Pair binding on a seven-site cluster with 11 bonds in the repulsive Hubbard model, over a range of U

The seven sites have one orbital each, and the 11 bonds are 1–2–3–4–5–6, 1–4, 1–6, 2–5, 2–7, 3–6 and 3–7. The Hamiltonian is H = −t Σ hᵢⱼ + U Σ nᵢ↑nᵢ↓, where hᵢⱼ = Σσ (c†ᵢσ cⱼσ + h.c.) hops along a bond. Here t = 1, so energies are in units of t.

E(N) is the lowest energy of this finite model with N electrons, and Δ = E(10) + E(8) − 2E(9) is negative when a pair binds. What is its sign throughout 3 ≤ U ≤ 8?

Lower bounds are rounded down, intervals where Δ's sign is proved are rounded inwards, and those that contain a change of sign outwards. Percentages come from the printed intervals.

The one-electron levels are −3.236, −1, 0 (three times), 1.236 and 3, so nine free electrons leave an open shell, with five in the three orbitals at 0. Values on a grid prove nothing in between, but each E is a minimum of functions linear in U, and so is concave. It therefore lies above the chord through any two lower bounds, between their points, and below the straight line ⟨H(U)⟩ of any one trial state, whose slope is that state's number of doubly occupied sites. The lower bounds below come from verified Cholesky factorizations (the numbers of multiplets are 1225 for N = 8, 735 for N = 9 and 441 for N = 10; 1.9 s in all), and the lines from the lowest state at each point, rounded upwards.

U | E(8) ≥ | line above E(8) | E(9) ≥ | line above E(9) | E(10) ≥ | line above E(10)
3 | −3.1407 | −7.7799 + 1.5465U | −0.5704 | −7.8778 + 2.4359U | 1.9800 | −7.9831 + 3.3211U
3.5 | −2.3822 | −7.5927 + 1.4888U | 0.6347 | −7.7153 + 2.3858U | 3.6305 | −7.8567 + 3.2821U
4 | −1.6508 | −7.4026 + 1.438U | 1.8164 | −7.5503 + 2.3417U | 5.2630 | −7.7311 + 3.2486U
4.5 | −0.9432 | −7.2134 + 1.3935U | 2.9774 | −7.3869 + 2.3032U | 6.8798 | −7.6089 + 3.2198U
5 | −0.2565 | −7.0276 + 1.3543U | 4.1204 | −7.2278 + 2.2697U | 8.4834 | −7.4918 + 3.1951U
5.5 | 0.4119 | −6.847 + 1.3199U | 5.2477 | −7.0748 + 2.2405U | 10.0755 | −7.3807 + 3.1739U
6 | 1.0640 | −6.6729 + 1.2896U | 6.3615 | −6.9292 + 2.2152U | 11.6577 | −7.2759 + 3.1557U
6.5 | 1.7020 | −6.5059 + 1.2628U | 7.4634 | −6.7915 + 2.1931U | 13.2315 | −7.1776 + 3.1399U
7 | 2.3273 | −6.3464 + 1.2392U | 8.5550 | −6.6619 + 2.1739U | 14.7980 | −7.0857 + 3.1263U
8 | 3.5459 | −6.0502 + 1.1996U | 10.7125 | −6.4267 + 2.1425U | 17.9126 | −6.9197 + 3.1041U

The lines above E(9) from U = 7 and 8 meet at U ≈ 7.49045, at a height of 9.6216. The rival chord, under the mean of E(8) and E(10), is at 9.6253 there and clears both ends too, so Δ > 0 on that whole interval. Between U = 5.5 and 6, the chord under E(9) minus the line −7.11385 + 2.2469U above the mean of E(8) and E(10) goes from 0.0036 to −0.00605, which gives Δ < 0 from 5.5 up to 5.68. Between U = 6.5 and 6, the chord under the mean of E(8) and E(10) minus the line −6.7915 + 2.1931U above E(9) goes from 0.0031 to −0.00625, which gives Δ > 0 from 6.5 down to 6.34. The points were chosen one at a time, each near the middle of a long stretch that was still open. Using every interval's chords and the lines from its two ends, they decide this much:

point added | proved | share of the range left open
3 and 8 | Δ < 0 on (3, 3.05); Δ > 0 on (7.87, 8) | 96%
6 | Δ < 0 on (3, 3.07); Δ > 0 on (7.62, 8) | 91%
4 | Δ < 0 on (3, 3.2) and (3.77, 4.14); Δ > 0 on (7.62, 8) | 81%
5 | Δ < 0 on (3, 3.2), (3.77, 4.25) and (4.78, 5.19); Δ > 0 on (7.62, 8) | 71%
7 | Δ < 0 on (3, 3.2), (3.77, 4.25) and (4.78, 5.19); Δ > 0 on (6.75, 8) | 53%
5.5 | Δ < 0 on (3, 3.2), (3.77, 4.25) and (4.78, 5.68); Δ > 0 on (6.75, 8) | 43%
6.5 | Δ < 0 on (3, 3.2), (3.77, 4.25) and (4.78, 5.68); Δ > 0 on (6.34, 8) | 35%
3.5 | Δ < 0 on (3, 4.25) and (4.78, 5.68); Δ > 0 on (6.34, 8) | 24%
4.5 | Δ < 0 on (3, 5.68); Δ > 0 on (6.34, 8) | 13%

Δ changes sign somewhere in 5.68 ≤ U ≤ 6.34. Repulsion alone thus binds a pair here: at U = 3.5, two copies of the cluster gain at least 0.0206 (in units of t) by holding 8 and 10 electrons instead of 9 each.